Is there a complete gap above band 2 of a tetragonal lattice with space group P4/nmm?

An atom in the infinite continuum has H = −∇² + V with

V = −(sin x sin z + sin y sin z) + 2 sin x sin y cos z.

The coordinates are the phases bᵢ·r of the cell's reciprocal basis, so ∇² = ∂x² + ∂y² + 0.75∂z², with energies in units of ħ²b₁²/2m. Reciprocal vectors G = (h, j, l) have integer entries, and |G|² = h² + j² + 0.75l². Bound Δ = min E₃(k) − max E₂(k), over the whole Brillouin zone of the primitive cell.

Bounds are rounded outwards (lower ones down, upper ones up), and squared distances are rounded up. Percentages and bounds on Δ come from the printed numbers, unless marked “before rounding” or “by slope”.

Term by term V ≥ −(1×2 + 2×1) = −4, and subdividing the cell proves V ≥ v = −2.83. Treated as separate oscillators (uncertified), the wells give Δ ≈ 0.61.

well at (in units of π) | per primitive cell | V | curvatures κ | quanta √(2κ) | lowest level
(1/2, 1/2, 3/4) | 2 | −2.83 | 2.12, 2.12, 2.12 | 2.06, 2.06, 2.06 | 0.26
(1/2, 3/2, 0) | 2 | −2.00 | 1.50, 2.00, 2.00 | 1.73, 2.00, 2.00 | 0.87

Symmetry and time reversal leave 1/16 of the zone, a polyhedron with corners Γ = (0, 0, 0), Z = (0, 0, 1/2), X = (1/2, 0, 0), R = (1/2, 0, 1/2), M = (1/2, 1/2, 0) and A = (1/2, 1/2, 1/2), where |k|² ≤ 11/16. Plane waves up to a cutoff give upper bounds. On the rest H(k) ≥ d(G) = (|G| − |k|max)² − 2.83. If every d exceeds 0.4, subtracting Σ V|G⟩⟨G|V/(d − 0.4) over them (Schur) gives a lower matrix, whose levels below 0.4 are lower bounds at every k. Where a coarse search puts the edges, the two matrices give:

G² up to | waves | least d | E₂ at Γ | E₃ at M
3 | 29 | (√4 − 0.829)² − 2.83 ≈ −1.5 | ≤ −0.083, no lower bound | ≤ 0.276, no lower bound
5.75 | 81 | (√6.75 − 0.829)² − 2.83 ≈ 0.3 | ≤ −0.197, no lower bound | ≤ 0.172, no lower bound
9.75 | 147 | (√10 − 0.829)² − 2.83 ≈ 2.6 | [−0.2115, −0.2063] | [0.1542, 0.1630]
14.75 | 277 | (√15.75 − 0.829)² − 2.83 ≈ 7.0 | [−0.207922, −0.207832] | [0.16164, 0.16194]

With 277 waves, the symmetry points and corners show that Δ ≤ 0.162 + 0.208 = 0.37:

k | levels for V = 0 | lower bands, roughly | E₂ | E₃
Γ | 0, 3/4 (×2) | −0.48 | [−0.208, −0.207] | [0.244, 0.245]
Z | 3/16 (×2), 19/16 (×8) | −0.39 | [−0.334, −0.333] | [0.246, 0.247]
X | 1/4 (×2), 1 (×4) | −0.33 | [−0.333, −0.332] | [0.277, 0.278]
R | 7/16 (×4) | −0.31 | [−0.314, −0.313] | [0.199, 0.200]
M | 1/2 (×4) | −0.28 | [−0.280, −0.279] | [0.161, 0.162]
A | 11/16 (×8) | −0.27 | [−0.274, −0.272] | [0.204, 0.205]

In between, use that H(k) − |k|² is affine in k. Cut the domain into eight cells and freeze the two lowest states of each centre. Their top Ritz value is at least E₂ and convex in k, so the corners prove E₂ ≤ −0.071:

corners (worst 6 cells) | top Ritz value there
Γ, Z, R, (1/4, 1/4, 1/4) | −0.071, −0.265, −0.167, −0.213
Γ, X, (1/4, 0, 1/4), (1/4, 1/4, 1/4) | −0.100, −0.200, −0.241, −0.210
Γ, X, (1/4, 1/4, 0), (1/4, 1/4, 1/4) | −0.100, −0.202, −0.219, −0.209
(1/4, 1/4, 1/4), Z, R, A | −0.226, −0.198, −0.229, −0.101
(1/4, 1/4, 1/4), X, R, A | −0.205, −0.204, −0.248, −0.113
(1/4, 1/4, 1/4), X, M, A | −0.204, −0.190, −0.199, −0.123

For E₃, cut the domain afresh, and in each cell add to the lower matrix a large multiple of the projector on the centre's two lowest states. That has rank two, so the least eigenvalue μ is still at most E₃. For any point c, μ − |k − c|² is concave in k, so its least value at the corners bounds the whole cell. With rounded entries this gives E₃ ≥ 0.038:

corners (worst 6 cells) | μ there | c | squared distance to c | least difference
(1/4, 1/4, 1/4), Z, R, A | 0.200, 0.225, 0.161, 0.119 | (0.31, 0.29, 0.5) | 0.053, 0.181, 0.121, 0.081 | 0.038
Γ, X, R, (1/4, 1/4, 1/4) | 0.221, 0.230, 0.115, 0.215 | (0.31, 0, 0.31) | 0.169, 0.109, 0.064, 0.069 | 0.051
(1/4, 1/4, 0), X, M, (1/4, 1/4, 1/4) | 0.244, 0.250, 0.089, 0.196 | (0.48, 0.41, 0.02) | 0.079, 0.169, 0.009, 0.119 | 0.077
(1/4, 1/4, 1/4), X, M, A | 0.196, 0.250, 0.122, 0.171 | (0.5, 0.38, 0.18) | 0.084, 0.169, 0.039, 0.092 | 0.079
(1/4, 1/4, 1/4), X, R, A | 0.209, 0.245, 0.170, 0.153 | (0.5, 0.27, 0.35) | 0.071, 0.165, 0.090, 0.070 | 0.080
(1/4, 0, 1/4), Z, R, (1/4, 1/4, 1/4) | 0.214, 0.230, 0.130, 0.200 | (0.35, 0.03, 0.47) | 0.048, 0.125, 0.025, 0.095 | 0.105

Conversely, E₂ ≥ −0.207922 at Γ and E₃ ≤ 0.16194 at M, so Δ ≤ 0.369862. The slack is the distance to that, as a share of its size. Now bisect the worst cell repeatedly, each half keeping its parent's bound if that is better. Here the corner values and distances aren't rounded. For comparison, the last column uses only that √(E + 2.83) has slope at most 1 in k, with at least as many cells.

cells | max E₂ ≤ | min E₃ ≥ | Δ ≥ | slack | time | Δ ≥, by slope
3 + 3 | 0.027 | −0.049 | −0.076 | 121% | 0.2 s | −2.624
8 + 8 | −0.071 | 0.041 | 0.112 | 70% | 0.5 s | −1.924
40 + 40 | −0.192 | 0.144 | 0.336 | 9.2% | 3.1 s | −1.008
200 + 200 | −0.20782 | 0.16164 | 0.36946 | 0.11% | 15 s | −0.335

So 0.36946 ≤ Δ ≤ 0.369862, and the gap is complete. Before rounding, the cutoff's uncertainty in the two levels behind the upper bound makes up nearly all of this interval. Discarding the cells whose bounds rule them out puts the maximum within 0.052 of Γ and the minimum within 0.19 of M, up to symmetry, so the gap is indirect. The oscillator estimate is about 1.6 to 1.7 times the gap.

The same proof at other depths gives:

V scaled by | max E₂ | min E₃ | Δ
0.25 | [0.640, 0.642] | [0.465, 0.468] | [−0.177, −0.172]
0.5 | [0.410, 0.412] | [0.408, 0.410] | [−0.004, 0.000]
0.75 | [0.122, 0.123] | [0.300, 0.303] | [0.177, 0.181]
1 | [−0.207922, −0.20782] | [0.16164, 0.16194] | [0.36946, 0.369862]

The gap opens between 0.25 and 0.75 times this depth.